Entropy of multiple bonds with restricted valence on the square lattice

Each edge of the infinite square lattice has a bond order from 0 to 2, and the four orders at a vertex must sum to 0, 1, 2, 3, 4, 5 or 6. All such assignments have weight 1. Bound κ = lim Z^(1/N), where Z sums these weights on a rectangle of N vertices, with the outgoing edges free. The entropy per vertex is ln κ.

Bounds are rounded outwards (lower ones down, upper ones up). Gaps and percentages come from the printed numbers.

Let λₙ and μₙ be the growth factors of Z per row on an open strip and on a cylinder, with rows of n vertices. Building Z column by column instead uses a matrix S that is symmetric, because the weights are mirror symmetric. Rayleigh's principle for S, with half of a strip as trial vector, gives κ^(n−m) ≥ λₙ/λₘ for even m < n, and tr Sⁿ gives κⁿ ≤ μₙ for even n (Calkin–Wilf).

Each growth factor is the top eigenvalue of a transfer matrix T, in which a row stands for the n edges that lead to the next. Rows equivalent under spatial symmetry form one class. Entry (i, j) sums the weights of all rows of class j that can follow one of class i. Rows that are forbidden, or that nothing can follow, are left out.

With no vertices a row is one free edge, so λ₀ = 3.
Strip of 1, on 0, 1, 2: T = [9 9 9; 9 9 8; 9 8 6] has the characteristic factor x³ − 24x² − 37x + 9, so λ₁ ≈ 25.440.
Strip of 2, on 00, 01, 02, 11, 12, 22: T = [27 54 54 27 54 27; 27 54 51 27 51 24; 27 51 45 24 42 18; 27 54 48 27 48 22; 27 51 42 24 40 17; 27 48 36 22 34 14] maps (29, 28, 25, 27, 24, 22) to (6264, 6051, 5388, 5860, 5243, 4745), so 5388/25 ≤ λ₂ ≤ 5243/24. Numerically, λ₂ ≈ 216.50.
Cylinder of 2, joined both ways round, on 00, 01, 02, 11, 12, 22: T = [9 18 18 9 18 9; 9 18 17 9 17 8; 9 17 15 8 14 6; 9 18 16 9 16 8; 9 17 14 8 14 6; 9 16 12 8 12 6] maps (51, 49, 44, 48, 43, 40) to (3699, 3572, 3178, 3485, 3134, 2911), so 3178/44 ≤ μ₂ ≤ 3572/49. Numerically, μ₂ ≈ 72.661.
Strip of 3, on 000, 001, 002, 010, 011, 012, 020, 021, 022, 101, 102, 111, 112, 121, 122, 202, 212, 222: T = [81 162 162 81 162 162 81 162 162 81 162 81 162 81 162 81 81 81; 81 162 153 81 162 153 81 162 153 81 153 81 153 81 153 72 72 72; 81 153 135 81 153 135 81 153 135 72 126 72 126 72 126 54 54 54; 81 162 162 81 162 162 72 144 144 81 162 81 162 72 144 81 81 72; 81 162 153 81 162 153 72 144 138 81 153 81 153 72 138 72 72 66; 81 153 135 81 153 135 72 138 123 72 126 72 126 66 117 54 54 51; 81 162 162 72 144 144 54 108 108 81 162 72 144 54 108 81 72 54; 81 162 153 72 144 138 54 108 105 81 153 72 138 54 105 72 66 51; 81 153 135 72 138 123 54 105 96 72 126 66 117 51 93 54 51 42; 81 162 144 81 162 144 81 162 144 81 144 81 144 81 144 64 64 64; 81 153 126 81 153 126 81 153 126 72 118 72 118 72 118 48 48 48; 81 162 144 81 162 144 72 144 132 81 144 81 144 72 132 64 64 60; 81 153 126 81 153 126 72 138 117 72 118 72 118 66 111 48 48 46; 81 162 144 72 144 132 54 108 102 81 144 72 132 54 102 64 60 48; 81 153 126 72 138 117 54 105 93 72 118 66 111 51 90 48 46 39; 81 144 108 81 144 108 81 144 108 64 96 64 96 64 96 36 36 36; 81 144 108 81 144 108 72 132 102 64 96 64 96 60 92 36 36 35; 81 144 108 72 132 102 54 102 84 64 96 60 92 48 78 36 35 31] maps (57, 55, 49, 55, 53, 48, 49, 48, 43, 53, 47, 52, 46, 46, 42, 42, 41, 38) to (104895, 101331, 90225, 101304, 98109, 87780, 90144, 87723, 79398, 97888, 87159, 94997, 84965, 85344, 77191, 77605, 75940, 69700), so 94997/52 ≤ λ₃ ≤ 85344/46. Numerically, λ₃ ≈ 1842.1.
Cylinder of 3, on 000, 001, 002, 011, 012, 022, 111, 112, 122, 222: T = [27 81 81 81 162 81 27 81 81 27; 27 81 78 81 156 75 27 78 75 24; 27 78 72 75 138 63 24 66 60 18; 27 81 75 81 150 70 27 75 70 22; 27 78 69 75 133 59 24 64 57 17; 27 75 63 70 118 50 22 56 48 14; 27 81 72 81 144 66 27 72 66 20; 27 78 66 75 128 56 24 62 54 16; 27 75 60 70 114 48 22 54 46 13; 27 72 54 66 102 42 20 48 39 11] maps (49, 47, 42, 46, 41, 37, 44, 40, 36, 33) to (30132, 29103, 25902, 28180, 25202, 22800, 27330, 24539, 22251, 20314), so 28180/46 ≤ μ₃ ≤ 27330/44. Numerically, μ₃ ≈ 615.88.

Each eigenvalue lies between a Rayleigh quotient and the largest ratio (Tv)ᵢ/vᵢ of a positive vector (Collatz–Wielandt), and what follows uses those enclosures unrounded, or the exact values. The table takes the best m, and gives the least gap so far in ln κ over the entropy, Δ ≈ 2.14 per vertex.
n | m | κ ≥ | κ ≤ | gap/Δ | time
1 | 0 | 8.4801 | – | – | <0.01 s
2 | 0 | 8.4951 | 8.5242 | 0.16% | <0.01 s
3 | 2 | 8.5086 | – | 0.086% | <0.01 s
4 | 2 | 8.508663 | 8.508729 | 0.00036% | <0.01 s
5 | 4 | 8.508701 | – | 0.00015% | <0.01 s
6 | 4 | 8.508701135 | 8.508701311 | 9.7×10⁻⁷% | 0.02 s
7 | 6 | 8.508701241 | – | 3.8×10⁻⁷% | 0.02 s

Parity matters here: λ₂/λ₁ = 8.5102 exceeds κ and μ₃^(1/3) = 8.50810 is below κ. In ln κ, the row n = 4 lies 0.00021% of Δ below the best lower bound and 0.00015% above the best upper one, whereas the naive λ₄^(1/4) = 11.19 lies 13% above the upper.

Altogether 8.508701241 ≤ κ ≤ 8.508701311, so 2.1410893153 ≤ ln κ ≤ 2.1410893236. Averaging each vertex weight independently, like Pauling, gives κ ≈ 9 × 76/81 = 8.4444, whose logarithm lies 0.35% of Δ below the lower bound.